Free energy of the three-level solid-on-solid model on the bilayer trellis lattice

The infinite bilayer trellis lattice has sites A, B, C and D in each cell (x,y). The bonds are A–A(1,0), A–B, A–C, A–C(−1,0), A–C(0,−1), B–B(1,0), B–D, B–D(−1,0), B–D(0,−1), C–C(1,0), C–D, D–D(1,0) and their translates, where a bare letter means cell 0. Each site has a height h = 0 to 2, with steps gᵢⱼ = |hᵢ − hⱼ|, and eᵢ is 1 at either wall (h = 0 or 2) and 0 between them. The Boltzmann weight has a factor (2/3)^gᵢⱼ for each bond and (4/3)^eᵢ for each site. Z sums these weights on a box of N sites with free boundaries. Bound p = lim (ln Z)/N, which is −βf per site.

Bounds are rounded outwards (lower ones down, upper ones up), and the gaps between them come from the printed numbers.

Give the states 0, 1, 2 independent probabilities (63/71, 7/71, 1/71) on every site. By Gibbs–Bogoliubov, p is at least any state's entropy plus its mean log weight, here 0.3945 + 0.6832 ln(2/3) + (64/71) ln(4/3), so p ≥ 0.3768.

Order the sites by y, then x, then letter, and write the weight as a product of one factor W per site, which depends on that site and on a few earlier ones, its shield. Summing over the last site turns its W into a number R(shield), and so on backwards, so each site multiplies Z by between min R and max R. Moving a positive factor from some sites in one W to their translates in another leaves p unchanged, and can make R more even. Each site is numbered 0, and its shield 1, 2, … is the first k of its list, but always includes those before the semicolon, with which it interacts.
A: C(−1,0), A(−1,0), C(0,−1); D(−1,0), C(1,−1), B(−1,0), D(0,−1)
B: A, D(−1,0), B(−1,0), D(0,−1); D(1,−1), D(2,−1), C(−1,0)
C: A, C(−1,0); B, C(1,−1), D(−1,0), C(2,−1), D(1,−1)
D: C, B, D(−1,0); D(1,−1), D(2,−1), A, C(1,−1)
Shield states are listed up to reflecting the heights.

With nothing moved, only the sites that interact with site 0 matter.
A: W = (2/3)^(g₀₁ + g₀₂ + g₀₃) · (4/3)^e₀, so R(000) = 1.3333 + 0.2963 + 0.1171 ≈ 1.747, R(001) = R(010) = R(100) = 0.889 + 0.444 + 0.176 = 1.509, R(002) = R(020) = R(022) = 0.593 + 0.296 + 0.263 = 1.152, R(011) = R(101) = R(110) = 0.593 + 0.667 + 0.263 = 1.523, R(012) = R(021) = R(102) = 2×0.3951 + 0.4444 ≈ 1.235, R(111) = 2×0.395 + 1 = 1.790.
B: W = (2/3)^(g₀₁ + g₀₂ + g₀₃ + g₀₄) · (4/3)^e₀. The 41 sums run from R(0022) = 2×0.2634 + 0.1975 = 0.7243 to R(0000) = 1.333 + 0.198 + 0.052 = 1.583.
C: W = (2/3)^(g₀₁ + g₀₂) · (4/3)^e₀, so R(00) = 4/3 + 4/9 + 64/243 = 496/243, R(01) = R(10) = 8/9 + 2/3 + 32/81 = 158/81, R(02) = 2×16/27 + 4/9 = 44/27, R(11) = 2×16/27 + 1 = 59/27.
D: W = (2/3)^(g₀₁ + g₀₂ + g₀₃) · (4/3)^e₀, so R(000) = 1.3333 + 0.2963 + 0.1171 ≈ 1.747, R(001) = R(010) = R(100) = 0.889 + 0.444 + 0.176 = 1.509, R(002) = R(020) = R(022) = 0.593 + 0.296 + 0.263 = 1.152, R(011) = R(101) = R(110) = 0.593 + 0.667 + 0.263 = 1.523, R(012) = R(021) = R(102) = 2×0.3951 + 0.4444 ≈ 1.235, R(111) = 2×0.395 + 1 = 1.790.
Hence, rounding outwards, 1.152 × 0.7242 × 44/27 × 1.152 ≤ e^(4p) ≤ 1.791 × 1.583 × 59/27 × 1.791, and 0.112 ≤ p ≤ 0.602.

At k = 2, move factors from 1 of C to 0 of A; 2 of C to 0 of C; 1,2 of A to 0,1 of C and 1,2 of C to 0,1 of A.
A: W = (2/3)^(g₀₁ + g₀₂ + g₀₃) · (4/3)^e₀ · (16/17)^e₀ · (19/18)^g₁₂ · (6/7)^g₀₁, so R(000) = 1.590, R(001) = 1.339, R(002) = 0.5577 + 0.2540 + 0.1821 = 0.9938, R(010) = 1.413, R(011) = 1.384, R(012) = 1.083, R(020) = 1.107, R(021) = 1.143, R(022) = 1.016, R(100) = 1.376, R(101) = 1.433, R(102) = 1.142, R(110) = 1.357, R(111) = 2×0.3187 + 1 ≈ 1.637.
B: W = (2/3)^(g₀₁ + g₀₂ + g₀₃ + g₀₄) · (4/3)^e₀. The 41 sums run from R(0022) = 2×0.2634 + 0.1975 = 0.7243 to R(0000) = 1.333 + 0.198 + 0.052 = 1.583.
C: W = (2/3)^(g₀₁ + g₀₂) · (4/3)^e₀ · (17/16)^e₁ · (17/18)^(e₀ − e₂) · (18/19)^g₀₁ · (7/6)^g₁₂, so R(00) = 1.417 + 0.474 + 0.251 = 2.142, R(01) = 1.041 + 0.783 + 0.415 = 2.239, R(02) = 0.857 + 0.645 + 0.769 = 2.271, R(10) = 0.982 + 0.824 + 0.437 = 2.243, R(11) = 2×0.530 + 1 = 2.060.
D: W = (2/3)^(g₀₁ + g₀₂ + g₀₃) · (4/3)^e₀, so R(000) = 1.3333 + 0.2963 + 0.1171 ≈ 1.747, R(001) = R(010) = R(100) = 0.889 + 0.444 + 0.176 = 1.509, R(002) = R(020) = R(022) = 0.593 + 0.296 + 0.263 = 1.152, R(011) = R(101) = R(110) = 0.593 + 0.667 + 0.263 = 1.523, R(012) = R(021) = R(102) = 2×0.3951 + 0.4444 ≈ 1.235, R(111) = 2×0.395 + 1 = 1.790.
Hence, rounding outwards, 0.9938 × 0.7242 × 2.060 × 1.152 ≤ e^(4p) ≤ 1.638 × 1.583 × 2.271 × 1.791, and 0.133 ≤ p ≤ 0.589.

Next, arbitrary moved factors are optimized for each side separately, the lower one by a local search, which tries breaking the symmetry only up to k = 6. The upper bound is then the Markov entropy decomposition, which replaces the entropy per site by that of a site given its shield. Gaps are relative to Δ = p − 0.2092, the gain over uniformly random states, which is 0.200 at the midpoint of the best bounds.
k | shield states | p ≥ | p ≤ | gap/Δ | time
2 | 74 | 0.389 | 0.515 | 63% | 0.3 s
3 | 83 | 0.390 | 0.500 | 55% | 0.4 s
4 | 164 | 0.391 | 0.492 | 51% | 0.5 s
5 | 488 | 0.391 | 0.455 | 32% | 1 s
6 | 1,460 | 0.391 | 0.443 | 26% | 4 s
7 | 4,376 | 0.391 | 0.427 | 18% | 11 s

The Bethe approximation, 0.3944, is not excluded by the bounds. At k = 5, the upper bound is 0.602 with nothing moved, 0.578 with one-site factors, 0.456 with pairs and 0.455 with triples, as with all factors.

The local distribution that attains the k = 7 upper bound has, uncertified, ⟨gᵢⱼ⟩ = 0.399 and ⟨eᵢ⟩ = 0.736, against 0.228 and 0.901 in the product state. With the weight (4/3)^(eᵢ) changed to w^(eᵢ), w = 8/9 gives p ≤ 0.215 and w = 2 gives p ≤ 0.769. As p is convex in ln w, with slope ⟨eᵢ⟩, chords to p ≥ 0.391 prove 0.43 ≤ ⟨eᵢ⟩ ≤ 0.94, averaged over sites.